Density-matrix bounds for the 1-silylvinyl radical (H₃SiCCH₂) as C1–C2–Si bends, (7e, 7o)

The model geometry is Cs, with these bond lengths in Å: C1–C2 1.31; Si–C2 1.82; C1–H1 1.10; C1–H2 1.10; Si–H3 1.50; Si–H4, Si–H5 1.49. Angles: C1–C2–Si 160°, H3–Si–C2 112°, H4–Si–C2 109°, H1–C1–C2 122°, H2–C1–C2 122°. Dihedrals: H4–Si–C2–C1 −120°, C1–C2–Si–H3 0°, H1–C1–C2–Si 180°, H2–C1–C2–Si 0°. From there the angle C1–C2–Si is set to θ = 90°, 105°, 120°, 135°, 150°, 165° and 180°, the two arms turning rigidly. At each point H is the Coulomb Hamiltonian of 7 electrons in the 7 natural orbitals of a ²A′ CASSCF/cc-pVDZ solution, with 12 inner orbitals (10 a′, 2 a″) kept full. This finite model is defined by its integrals in double precision, and its lower bounds say nothing about the continuum.

Orbitals at 165° (Cs labels; main atomic weights):
1 (a′): σ(C1–C2); C2 2s 38%, C1 2p 37%
2 (a′): σ(Si–C2); C2 2p 47%, Si 3p 25%
3 (a″): π(C1–C2); C2 2p 50%, C1 2p 49%
4 (a′): on C2; C2 2p 85%
5 (a″): π*(C1–C2); C1 2p 50%, C2 2p 49%
6 (a′): σ*(C1–C2, Si–C2); C2 2s 41%, C1 2p 16%, Si 3p 15%
7 (a′): σ*(C1–C2, Si–C2); C2 2p 38%, Si 3p 22%, Si 3s 13%

E(θ) is H's lowest doublet eigenvalue, in millihartree (mEh) from −367.492 hartree. The correlation energy will mean its depth below Φ, the high-spin determinant of these orbitals with most weight in that state. How do the lower bounds hold up along this path, and what do they prove about its shape?

Energy bounds are rounded outwards (lower ones down, upper ones up). The gaps and percentages that follow come from the printed numbers.

⟨H⟩ is linear in the one- and two-electron density matrices (the moments), so its minimum under conditions that every state obeys is a lower bound, here certified in interval arithmetic. The minimizing moments are called the optimum. With annihilators a, occupations n = a†a and their total N, ⟨B†B⟩ ≥ 0 for any linear combination B of monomials aa (D), a†a† (Q) or a†a (G). For aaa (T1) or a†aa (T2), the three-electron terms cancel in ⟨B†B + BB†⟩ ≥ 0. With S_z = S = 1/2, the sum rules are ⟨X(N↑ − 4)⟩ = ⟨X(N↓ − 3)⟩ = ⟨XS₊⟩ = 0 for X = 1 or a†a.

Full CI gives the trial state Ψ (²A′), which is numerically exact, so the gaps below are the lower bounds' own slack.
θ | natural occupations | weight of Φ | correlation energy | E ≤
90° | 1.99 1.98 1.93 1.00 0.07 0.02 0.01 | 0.94 | 75.7 | 5.887
105° | 1.99 1.98 1.93 1.00 0.07 0.02 0.01 | 0.94 | 75.2 | −45.029
120° | 1.98 1.98 1.93 1.00 0.08 0.02 0.02 | 0.94 | 74.6 | −65.727
135° | 1.98 1.98 1.92 1.00 0.08 0.02 0.02 | 0.94 | 74.4 | −73.781
150° | 1.98 1.98 1.92 1.00 0.08 0.02 0.01 | 0.94 | 74.6 | −75.741
165° | 1.98 1.98 1.92 1.00 0.08 0.02 0.01 | 0.94 | 75.1 | −75.122
180° | 1.98 1.98 1.92 1.00 0.08 0.02 0.01 | 0.94 | 75.4 | −74.289

Lower bounds, with each gap as a share of the correlation energy:
θ | DQ | DQG | DQG+T1 | DQG+T1+T2
90° | −250 (338%) | −2.79 (11%) | 3.14 (3.6%) | 5.650 (0.31%)
105° | −284 (318%) | −53.85 (12%) | −47.54 (3.3%) | −45.248 (0.29%)
120° | −292 (303%) | −74.72 (12%) | −68.05 (3.1%) | −65.932 (0.27%)
135° | −291 (292%) | −82.87 (12%) | −75.97 (2.9%) | −73.975 (0.26%)
150° | −287 (283%) | −84.72 (12%) | −77.81 (2.8%) | −75.925 (0.25%)
165° | −283 (277%) | −83.78 (12%) | −77.040 (2.6%) | −75.298 (0.23%)
180° | −280 (273%) | −82.66 (11%) | −76.106 (2.4%) | −74.462 (0.23%)
mean seconds | 0.4 | 0.6 | 1.1 | 8.6

Next is the DQG optimum, uncertified. An eigenvalue is the least value of a condition's mean square over B with coefficients of norm 1 (– if above −10⁻⁵).
θ | DQG gap | largest difference from Ψ's occupations | T1 eigenvalue | T2 eigenvalue | gap closed by T1
90° | 8.677 | 0.011 | −0.0066 | −0.011 | 68%
105° | 8.821 | 0.011 | −0.0067 | −0.010 | 72%
120° | 8.993 | 0.010 | −0.0065 | −0.0095 | 74%
135° | 9.089 | 0.010 | −0.0061 | −0.0093 | 76%
150° | 8.979 | 0.010 | −0.0055 | −0.0086 | 77%
165° | 8.658 | 0.010 | −0.0052 | −0.0082 | 78%
180° | 8.371 | 0.010 | −0.0049 | −0.0080 | 78%

At 90°, Ψ has the leading weights |2221000⟩ 0.942, |2201200⟩ 0.023, |2211100⟩ 0.0089 (digits are occupations of that point's natural orbitals, in order). The DQG optimum violates T1, for example on orbitals 1 [σ(C1–C2)], 2 [σ(C1–C2, Si–C2)] and 6 [σ*(C1–C2, Si–C2)]. For B = a₆↑a₂↑a₁↑ (braces are anticommutators), {B†, B} = n₁↑n₂↑n₆↑ + (1−n₁↑)(1−n₂↑)(1−n₆↑) = 1 − n₁↑ − n₂↑ − n₆↑ + n₁↑n₂↑ + n₁↑n₆↑ + n₂↑n₆↑ has the mean 0.0009 in Ψ, but −0.0011 in that optimum. Alone, this inequality, the better of two tried, gives E ≥ −2.76, closing 0.3% of the gap.

At 135°, where the DQG gap is largest in mEh, Ψ has the leading weights |2221000⟩ 0.940, |2201200⟩ 0.027, |2211100⟩ 0.0083. The DQG optimum violates T1, for example on orbitals 2 [σ(C1–C2, Si–C2)], 6 [σ*(C1–C2)] and 7 [σ*(Si–C2)]. For B = a₇↓a₆↓a₂↓, {B†, B} = n₂↓n₆↓n₇↓ + (1−n₂↓)(1−n₆↓)(1−n₇↓) = 1 − n₂↓ − n₆↓ − n₇↓ + n₂↓n₆↓ + n₂↓n₇↓ + n₆↓n₇↓ has the mean 0.0010 in Ψ, but −0.0018 in that optimum. Alone, this inequality gives E ≥ −82.80, closing 0.8% of the gap.

That optimum also violates T2, for example on orbitals 2 [σ(C1–C2, Si–C2)], 6 [σ*(C1–C2)] and 7 [σ*(Si–C2)]. Take B₁ = a†₂↓a₇↑a₆↓ and B₂ = a†₆↑a₇↑a₂↑.
rounded mean of | Ψ | DQG
{B₁†, B₁} = (1−n₂↓)n₆↓n₇↑ + n₂↓(1−n₆↓)(1−n₇↑) = n₂↓ − n₂↓n₆↓ − n₂↓n₇↑ + n₆↓n₇↑ | 0.9823 | 0.9854
{B₂†, B₂} = n₂↑(1−n₆↑)n₇↑ + (1−n₂↑)n₆↑(1−n₇↑) | 0.0036 | 0.0004
{B₁†, B₂} = [n₇↑ + (1−n₇↑)]a†₆↑a†₆↓a₂↓a₂↑ = a†₆↑a†₆↓a₂↓a₂↑ | −0.0264 | −0.0412
In the last column the cross term's size exceeds the Cauchy–Schwarz limit √(0.9854×0.0004) = 0.0199. For B = B₁ + 16B₂, ⟨B†B + BB†⟩ = 0.9854 + 256×0.0004 − 32×0.0412 = −0.2306, against 1.0591 in Ψ. Alone, this 2×2 block gives E ≥ −82.83, closing 0.4% of the gap.

At 165°, Ψ has the leading weights |2221000⟩ 0.938, |2201200⟩ 0.028, |2211100⟩ 0.0076. The DQG optimum violates T1, for example on orbitals 2 [σ(Si–C2)] and 6, 7 [σ*(C1–C2, Si–C2)]. For B = a₇↓a₆↓a₂↓, {B†, B} = n₂↓n₆↓n₇↓ + (1−n₂↓)(1−n₆↓)(1−n₇↓) = 1 − n₂↓ − n₆↓ − n₇↓ + n₂↓n₆↓ + n₂↓n₇↓ + n₆↓n₇↓ has the mean 0.0016 in Ψ, but −0.0018 in that optimum. Alone, this inequality gives E ≥ −83.71, closing 0.8% of the gap.

That optimum also violates T2, for example on orbitals 1 [σ(C1–C2)], 3 [π(C1–C2)], 4 [on C2], 5 [π*(C1–C2)] and 6 [σ*(C1–C2, Si–C2)]. Take B₁ = a†₁↑a₅↓a₄↓ and B₂ = a†₆↑a₄↓a₃↓.
rounded mean of | Ψ | DQG
{B₁†, B₁} = (1−n₁↑)n₄↓n₅↓ + n₁↑(1−n₄↓)(1−n₅↓) = n₁↑ − n₁↑n₄↓ − n₁↑n₅↓ + n₄↓n₅↓ | 0.9514 | 0.9506
{B₂†, B₂} = n₃↓n₄↓(1−n₆↑) + (1−n₃↓)(1−n₄↓)n₆↑ | 0.0033 | 0.0011
{B₁†, B₂} = −[n₄↓ + (1−n₄↓)]a†₅↓a†₆↑a₃↓a₁↑ = −a†₅↓a†₆↑a₃↓a₁↑ | 0.0470 | 0.0524
In the last column the cross term's size exceeds the Cauchy–Schwarz limit √(0.9506×0.0011) = 0.0323. For B = B₁ − 13B₂, ⟨B†B + BB†⟩ = 0.9506 + 169×0.0011 − 26×0.0524 = −0.2259, against 0.2871 in Ψ. Alone, this 2×2 block gains next to nothing.

One point's lower bound and another's upper bound enclose E(180°) − E(150°), which the trial energies put at 1.452.
conditions | at least | at most | width over that
DQG | −82.66 − (−75.741) = −6.919 | −74.289 − (−84.72) = 10.431 | 1195%
DQG+T1 | −76.106 − (−75.741) = −0.365 | −74.289 − (−77.81) = 3.521 | 268%
DQG+T1+T2 | −74.462 − (−75.741) = 1.279 | −74.289 − (−75.925) = 1.636 | 25%
DQG+T1+T2 proves that 150° is the lowest of these points in this orbital space, whereas DQG+T1 cannot rule out 135°, 165° or 180°.